Error bounds on the O–H spin correlation in hydrogen peroxide

Hydrogen peroxide, HOOH, is a chain H–O–O–H with dihedral angle τ (0° is cis), with its middle bond along z. It has O–H = 0.97 Å, O–O = 1.44 Å, ∠HOO = 100° and τ = 121°. Ĥ is the Coulomb Hamiltonian of 14 electrons (4 more are frozen) in 10 orbitals: 2a² 2b² 3b² 3a² 4a² 5a² 4b² of Hartree–Fock (RHF) in cc-pVDZ, and the 3 virtual combinations closest to the STO-3G space. Its rounded integrals define a finite-basis problem, not the continuum one. Energies are in mEh, with totals counted from E(RHF) = −150.784 Eh. The Fock levels are 2a −1472 (87% on O), 2b −1204 (82% on O), 3b −706 (85% on O), 3a −699 (80% on O), 4a −603 (99% on O), 5a −513 (96% on O), 4b −469 (98% on O), 5b 361 (98% on O), 6a 529 (62% on H) and 6b 552 (63% on H). Percentages are uncertified weights of orbitals on sets of like atoms and, below, of vectors in excitations i → a of the RHF determinant (only the largest are listed).

ψ is the lowest of 2500 ¹A states (in C₂), and A is the O–H spin correlation, the scalar product of the valence spins on the two atoms, averaged over the 2 such bonds. Operators are projected on these states. Atomic orbitals are the valence STO-3G functions, projected on the active orbitals and Löwdin-orthogonalized. Enclose ⟨A⟩ in ψ from the means E, a and standard deviations σ, Δ of Ĥ, A in trial states φ: configuration interaction truncated by excitation rank. A sharp floor under the second level may be used. Bounds are rounded outwards. Widths are taken from the printed bounds; other table entries, intermediate steps and diagnostics use unrounded values.

As an exception, ratios quoted in the text come from the printed numbers. Bounds on sin θ and the margin after ± are rounded up, and the worst-case cos θ down.

On the ¹A states, verified factorizations give A₋ = −1 ≤ A ≤ A₊ = 0.5. The determinant's Δ² = 0.303² is 9.9% 2b 3a → 6a 6b, 7.6% 3b 3a → 6a 6b and 5.3% 2a 2b → 6a 6b, and its σ² = 426² is 7.7% 4a² → 5b², 6.2% 3b 3a → 6a 6b and 4.7% 2a² → 5b². The second ¹A level (89% 4b → 5b), rounded down, is β = 190. A verified Cholesky factorization of Ĥ − β plus a rank-one term proves that only ψ lies below it (this step needs the whole matrix, and is not timed below).

Write ψ = φ cos θ + χ sin θ, with χ ⊥ φ. Any admixture of levels above β adds to the spread of φ's energy, so (Temple, Eckart) tan θ ≤ σ/(β − E), which for CISD is 109.0/(190 + 95.8): at worst, sin θ = 0.3564 and cos θ = 0.9343. If B ⪰ 0 has mean b in φ, Cauchy–Schwarz gives ⟨B⟩ ≥ ⟨ψ|B|φ⟩²/b ≥ (b cos θ − Δ sin θ)²/b for a positive bracket (Weinhold). Here a = −0.419 and Δ = 0.3189. For B = A + 1 the bracket is 0.581×0.9343 − 0.3189×0.3564 = 0.429, so ⟨A⟩ ≥ −1 + 0.429²/0.581 ≈ −0.69. For B = 0.5 − A the bracket is 0.919×0.9343 − 0.3189×0.3564 = 0.745, so ⟨A⟩ ≤ 0.5 − 0.745²/0.919 ≈ −0.10. Without Δ, the bound a ± (A₊ − A₋) sin θ = −0.419 ± 0.535 is 1.8 times as wide.

The same steps for each trial state, with the milliseconds taken to find it, give:
φ | dimension | ms | E | σ | a | Δ | sin θ ≤ | lower | upper
RHF | 1 | <0.1 | 0.0 | 426 | −0.346 | 0.303 | 0.914 | A₋ | A₊
CISD | 132 | 2 | −95.8 | 109 | −0.419 | 0.319 | 0.357 | −0.69 | −0.10
CISDT | 596 | 22 | −96.4 | 102 | −0.419 | 0.319 | 0.335 | −0.67 | −0.12
CISDTQ | 1514 | 450 | −99.5 | 13.5 | −0.425 | 0.323 | 0.0467 | −0.457 | −0.393
CISDTQ5 | 2246 | 1700 | −99.5 | 11.4 | −0.425 | 0.323 | 0.0394 | −0.452 | −0.398

The RHF value, −0.3458, is first excluded by CISDTQ, and CISDTQ5 proves that correlation in this space lowers ⟨A⟩ by 0.052 to 0.107. ⟨A⟩ is negative, as CISD is the first to prove. The width at CISDTQ5 is 68% of 0.0797, the distance from RHF's −0.3458 to the uncertified true −0.4255.

Diagonalization (uncertified) gives E₀ = −99.56 and ⟨A⟩ = −0.4255, and locates the slack. For some of the trial states, the table compares the bound on sin θ that an exact E₀ would allow with the true value, and then shows what the error χ is made of and how much it changes ⟨A⟩:
φ | E − E₀ | Eckart's √((E − E₀)/(β − E₀)) | true sin θ | χ | unsigned cosine of χ and (A − a)φ | linear term, sin 2θ ⟨χ, Aφ⟩ | ⟨A⟩ − a
CISD | 3.8 | 0.12 | 0.038 | 72% quadruples | 0.29 | −0.0069 | −0.0070
CISDT | 3.2 | 0.11 | 0.033 | 92% quadruples | 0.29 | −0.0062 | −0.0062
CISDTQ | 0.040 | 0.012 | 0.0030 | 61% 6-fold excitations | 0.069 | −0.00013 | −0.00013
CISDTQ5 | 0.026 | 0.0096 | 0.0024 | 98% 6-fold excitations | 0.059 | −9.0×10⁻⁵ | −9.0×10⁻⁵

At CISDT, the bound on sin θ is 10 times the truth: it allows for an error only 290 above E₀, while the root-mean-square excitation is 3060. For CISDT, (A − a)φ is 84% doubles and χ mainly quadruples, and taking the two as parallel overstates the linear term 3.4-fold.

With CISDTQ5's sin θ ≤ 0.0394, other observables are bounded too:
observable | range | RHF | a | Δ | lower | upper
spatial extent, Σr² over the 14 active electrons, about the centre of nuclear charge (in a₀²) | [46.2, 79.1] | 57.41 | 57.62 | 4.86 | 57.22 | 58.04
occupation of 5b, the number of electrons in that orbital | [0, 2] | 0 | 0.068 | 0.350 | 0.043 | 0.099

Varying O–O, with new orbitals, CISDTQ5 gives:
O–O | β − E | σ | sin θ ≤ | range | a | Δ | lower | upper
1.30 Å | 418 | 9.47 | 0.0227 | [−1, 0.5] | −0.424 | 0.320 | −0.440 | −0.409
1.44 Å | 290 | 11.4 | 0.0394 | [−1, 0.5] | −0.425 | 0.323 | −0.452 | −0.398
1.70 Å | 154 | 15.5 | 0.101 | [−1, 0.5] | −0.43 | 0.331 | −0.50 | −0.35
1.90 Å | 97 | 18.6 | 0.189 | [−1, 0.5] | −0.43 | 0.337 | −0.58 | −0.28
2.30 Å | 42 | 23.6 | 0.494 | [−1, 0.5] | −0.44 | 0.345 | −0.83 | 0.06